The lowest band of a two-dimensional electron in a stepped magnetic field

H = −∂²/∂x² + (−i∂/∂y − A(x))² acts in the continuum plane. The field B = A′ is 2 for x < 0, 0.5 for 0 < x < 1 and 1 for x > 1, and A(0) = 0. Enclose E, the bottom of the spectrum.

Bounds are rounded outwards (lower ones down, upper ones up), and the least values of G and the parabolas' minima are rounded down. Gaps come from the printed numbers.

Here A = 2x, ½x and x − 0.5 in turn. For ψ = e^(iky)f(x), the potential for f is (A − k)², with lowest level E(k). The commutator of the two velocities gives H ≥ B ≥ 0.5. Keeping some kinetic energy, H ≥ −0.19∂²/∂x² + 0.9B, a potential with steps 1.8, 0.45 and 0.9 whose spectrum starts above 0.830.

From above, take f = 3 + 2x − x² on −1 < x < 3, and 0 elsewhere.
x | ∫f² | ∫f′² | ∫Af² | ∫A²f²
−1 to 0 | 53/15 | 28/3 | −29/15 | 172/105
0 to 1 | 203/15 | 4/3 | 221/60 | 533/420
1 to 3 | 256/15 | 32/3 | 96/5 | 864/35
The best k is ⟨A⟩ ≈ 0.61377, with energy 0.6250 + 0.8084 − 0.3767, so E ≤ 1.057.

At k = 0.7, for any continuous F, expanding ∫(f′ + Ff)² ≥ 0 bounds E(k) by the least of G = F′ − F² + (A − 0.7)².
x | F | G | least
below −0.5 | −1.06 + 1.8x | 1.1664 + 1.016x + 0.76x² | 0.826
−0.5 to −0.25 | −1.08 + 1.76x | 1.0836 + 1.0016x + 0.9024x² | 0.808
−0.25 to 0 | −1.1 + 1.68x | 0.96 + 0.896x + 1.1776x² | 0.809
0 to 0.25 | −1.1 + 1.52x | 0.8 + 2.644x − 2.0604x² | 0.800
0.25 to 0.5 | −0.97 + x | 0.5491 + 1.24x − 0.75x² | 0.812
0.5 to 0.75 | −0.89 + 0.84x | 0.5379 + 0.7952x − 0.4556x² | 0.821
0.75 to 1 | −0.86 + 0.8x | 0.5504 + 0.676x − 0.39x² | 0.836
1 to 1.25 | −0.9 + 0.84x | 1.47 − 0.888x + 0.2944x² | 0.820
1.25 to 1.5 | −0.9 + 0.84x | 1.47 − 0.888x + 0.2944x² | 0.800
1.5 to 1.75 | −0.9 + 0.84x | 1.47 − 0.888x + 0.2944x² | 0.800
1.75 to 2 | −0.9 + 0.84x | 1.47 − 0.888x + 0.2944x² | 0.817
2 to 2.25 | −0.82 + 0.8x | 1.5676 − 1.088x + 0.36x² | 0.831
2.25 to 2.5 | −0.55 + 0.68x | 1.8175 − 1.652x + 0.5376x² | 0.822
above 2.5 | −1.35 + x | 0.6175 + 0.3x | 1.367
So E(0.7) ≥ 0.800, against an uncertified estimate of 0.882. That is weaker than the commutator bound.

Outside −4 ≤ k ≤ 4.5, |A − k| ≥ 4 for 0 ≤ x ≤ 1. Any zero of A − k then has 2.5 magnetic lengths of uniform field on each side. Cut out with Neumann ends, that oscillator starts above 0.98|B|, and the potential is higher everywhere else, so E(k) ≥ 0.98. In between, E(k) − k² is a minimum of functions linear in k, so it's concave and lies above its chords. Fine step potentials bound E(k) at each node:
k | E(k) ≥ | parabola below E back to the last node (rounded) | its minimum
−4 | 1.999 | – | –
−2 | 1.954 | k² + 5.9775k + 9.9090 | 0.976 at −2.99
−0.8 | 1.502 | k² + 2.4233k + 2.8007 | 1.332 at −1.21
0 | 1.019 | k² + 0.1963k + 1.0190 | 1.009 at −0.10
0.4 | 0.902 | k² − 0.6925k + 1.0190 | 0.899 at 0.35
0.6 | 0.882 | k² − 1.1000k + 1.1820 | 0.879 at 0.55
0.8 | 0.884 | k² − 1.3900k + 1.3560 | 0.872 at 0.70
1 | 0.901 | k² − 1.7150k + 1.6160 | 0.880 at 0.86
1.2 | 0.925 | k² − 2.0800k + 1.9810 | 0.899 at 1.04
1.5 | 0.959 | k² − 2.5867k + 2.5890 | 0.916 at 1.29
2 | 0.990 | k² − 3.4380k + 3.8660 | 0.911 at 1.72
2.6 | 0.999 | k² − 4.5850k + 6.1600 | 0.904 at 2.29
3.2 | 0.999 | k² − 5.8000k + 9.3190 | 0.909 at 2.90
3.8 | 0.999 | k² − 7.0000k + 13.1590 | 0.909 at 3.50
4.5 | 0.999 | k² − 8.3000k + 18.0990 | 0.876 at 4.15
The weakest stretch, 0.6 to 0.8, gives E ≥ 0.872.

Finite elements at k = 0.675 give E ≤ 0.881446. Adding nodes where the bound is weakest, with each E(k) bounded to five places:
nodes | weakest k | lower | gap/max abs(B) | seconds
2 | 0.31 | −17 | 8.9 | 0.8
4 | −1.88 | −2.6 | 1.7 | 1
7 | −0.77 | 0.43 | 0.23 | 2
11 | 0.56 | 0.70 | 0.091 | 3
16 | 4.15 | 0.8774 | 0.0020 | 5
22 | 0.68 | 0.88131 | 6.8e-5 | 6
23 | 0.66 | 0.881347 | 5.0e-5 | 7
With 23 nodes, the parabolas stay above the unrounded upper bound outside [0.6, 0.7], so any minimizing k lies there.

At k = 0.675, ⟨x⟩ ≈ 1.08, ⟨(A − k)²⟩ ≈ 0.383 and E″ ≈ 0.48, and the regions hold 0.0638, 0.4001 and 0.5361 of the state (uncertified). The band dips at least 0.118 below the bulk Landau level 1.